Grand potential of free fermions on the simple cubic lattice with two types of bond at T = 1/2

The infinite simple cubic lattice has sites A and B in each cell (r₁,r₂,r₃). With a bare letter meaning cell 0, the bonds of type 1 are the translates of A–A(0,1,0), A–A(0,0,1), A–B and A–B(−1,0,0); those of type 2 are the translates of B–B(0,1,0) and B–B(0,0,1). Spinless fermions hop with the one-particle matrix h, whose elements are −1 on type 1 and −2 on type 2, at zero chemical potential. With Boltzmann's constant 1, bound W = −T ln 2 − Ω, where Ω is the grand potential per site.

Bounds are rounded outwards (lower ones down, upper ones up), and the gaps between them come from the printed numbers.

Over h's eigenvalues ε, Ω = ⟨ε⟩/2 − T⟨ln 2cosh(ε/2T)⟩. So W is the mean of g(x) = (1/2) ln cosh(√x) over the spectrum of x = h². As a sum of T ln(1 + x/ν²) over Matsubara frequencies ν, g has derivatives of alternating sign. The absolute entries of h map the site weights (1, 2) to (8, 18), at most 9 times as much, so x ≤ 81.

Summing the squares in a row of hᵏ gives the diagonal of h²ᵏ.
At A, h²: 6×1² = 6; h⁴: 6² + 8×3² + 4×2² + 6×1² = 130; h⁶: 2×31² + 4×17² + 8×14² + 8×7² + 8×4² + 8×3² + 6×1² = 5244; h⁸: 8×153² + 130² + 4×68² + 2×48² + 16×45² + 4×38² + 8×22² + 8×15² + 8×11² + 12×6² + 8×4² + 6×1² = 272658.
At B, h²: 4×2² + 2×1² = 18; h⁴: 18² + 4×8² + 4×4² + 8×3² + 2×1² = 718; h⁶: 4×82² + 2×31² + 8×24² + 8×14² + 4×8² + 8×7² + 8×5² + 2×1² = 35844; h⁸: 718² + 4×452² + 4×290² + 8×153² + 4×96² + 2×72² + 8×64² + 16×45² + 8×34² + 8×17² + 4×16² + 8×15² + 8×6² + 2×1² = 1983486.

For k = 0, 1, …, the moments mₖ = ⟨xᵏ⟩ begin 1, 12, 424, 20544, 1128072, 66198552, 4054165816, 255984890208. The means of (81 − x)xᵏ begin 69, 548, 13800, 535992, 25175280, 1307916896.

A Gauss, Radau or Lobatto rule replaces the spectrum by a few weighted nodes with the same moments up to order K, fixing none, one or both ends of x's range as nodes. The others are the roots of a polynomial that is orthogonal under the weight which vanishes at those ends. The rule integrates a Hermite interpolant of g, whose remainder has one sign, so rules with a node at 0 give lower bounds and the others upper bounds.
K = 1: Lobatto gives (23/27) g(0) + (4/27) g(81), so W ≥ 0.615.
   Gauss gives g(12), so W ≤ 1.386.
K = 2: Radau gives (35/53) g(0) + (18/53) g(106/3), so W ≥ 0.891.
   Radau gives 0.9445 g(548/69) + (280/5041) g(81) ≈ 1.005 + 0.231, so W ≤ 1.236.
K = 3: Lobatto gives 0.5832 g(0) + 0.3899 g(3450/137) + 0.02694 g(81) ≈ 0 + 0.843 + 0.112, so W ≥ 0.955.
   Gauss, from the roots of 5x² − 276x + 1192, gives 0.8410 g(4.723) + 0.1590 g(50.48) ≈ 0.628 + 0.510, so W ≤ 1.138.
K = 4: Radau, from the roots of 2086x² − 150819x + 1757706, gives 0.4735 g(0) + 0.4264 g(14.60) + 0.1001 g(57.70) ≈ 0 + 0.667 + 0.345, so W ≥ 1.012.
   Radau, from the roots of 81487x² − 3677631x + 12910452, gives 0.7962 g(3.837) + 0.1905 g(41.29) + 0.01334 g(81) ≈ 0.5117 + 0.5460 + 0.0554, so W ≤ 1.114.
K = 5: Lobatto, from the roots of x² − 61.959x + 582.20, gives 0.42449 g(0) + 0.44352 g(11.549) + 0.12467 g(50.410) + 0.0073202 g(81) ≈ 0 + 0.600 + 0.399 + 0.030, so W ≥ 1.029.
   Gauss, from the roots of 416171x³ − 38616669x² + 821379243x − 2032900284, gives 0.7227 g(2.843) + 0.2110 g(27.52) + 0.06630 g(62.43) ≈ 0.3710 + 0.4803 + 0.2389, so W ≤ 1.091.

Gaps are relative to the last row's midpoint, W ≈ 1.06, and some odd K are skipped.
K | W ≥ | W ≤ | gap/W
6 | 1.045 | 1.082 | 3.5%
7 | 1.050 | 1.074 | 2.3%
8 | 1.055 | 1.071 | 1.5%
10 | 1.0600 | 1.0660 | 0.57%
12 | 1.0617 | 1.0643 | 0.25%
14 | 1.0624 | 1.0636 | 0.11%
These rules and 14 exact moments took 0.2 s. The high-temperature series begins 3 − 53/3 + 3424/15 − 799051/210 ≈ −3591, with growing terms. Over a range of T, K = 8 gives:
T | W ≥ | W ≤
2 | 0.587681 | 0.587686
1 | 0.85030 | 0.85120
1/2 | 1.055 | 1.071
1/4 | 1.175 | 1.223
1/8 | 1.236 | 1.309

The derivatives of ½√x tanh(√x/2T) and of √x alternate too. At K = 14, the first gives the energy −1.3178 ≤ ⟨H − μN⟩ ≤ −1.3115 per site, hence for the entropy s = (⟨H − μN⟩ − Ω)/T, 0.182 ≤ s ≤ 0.198. The second gives −1.375 ≤ Ω ≤ −1.334 at T = 0.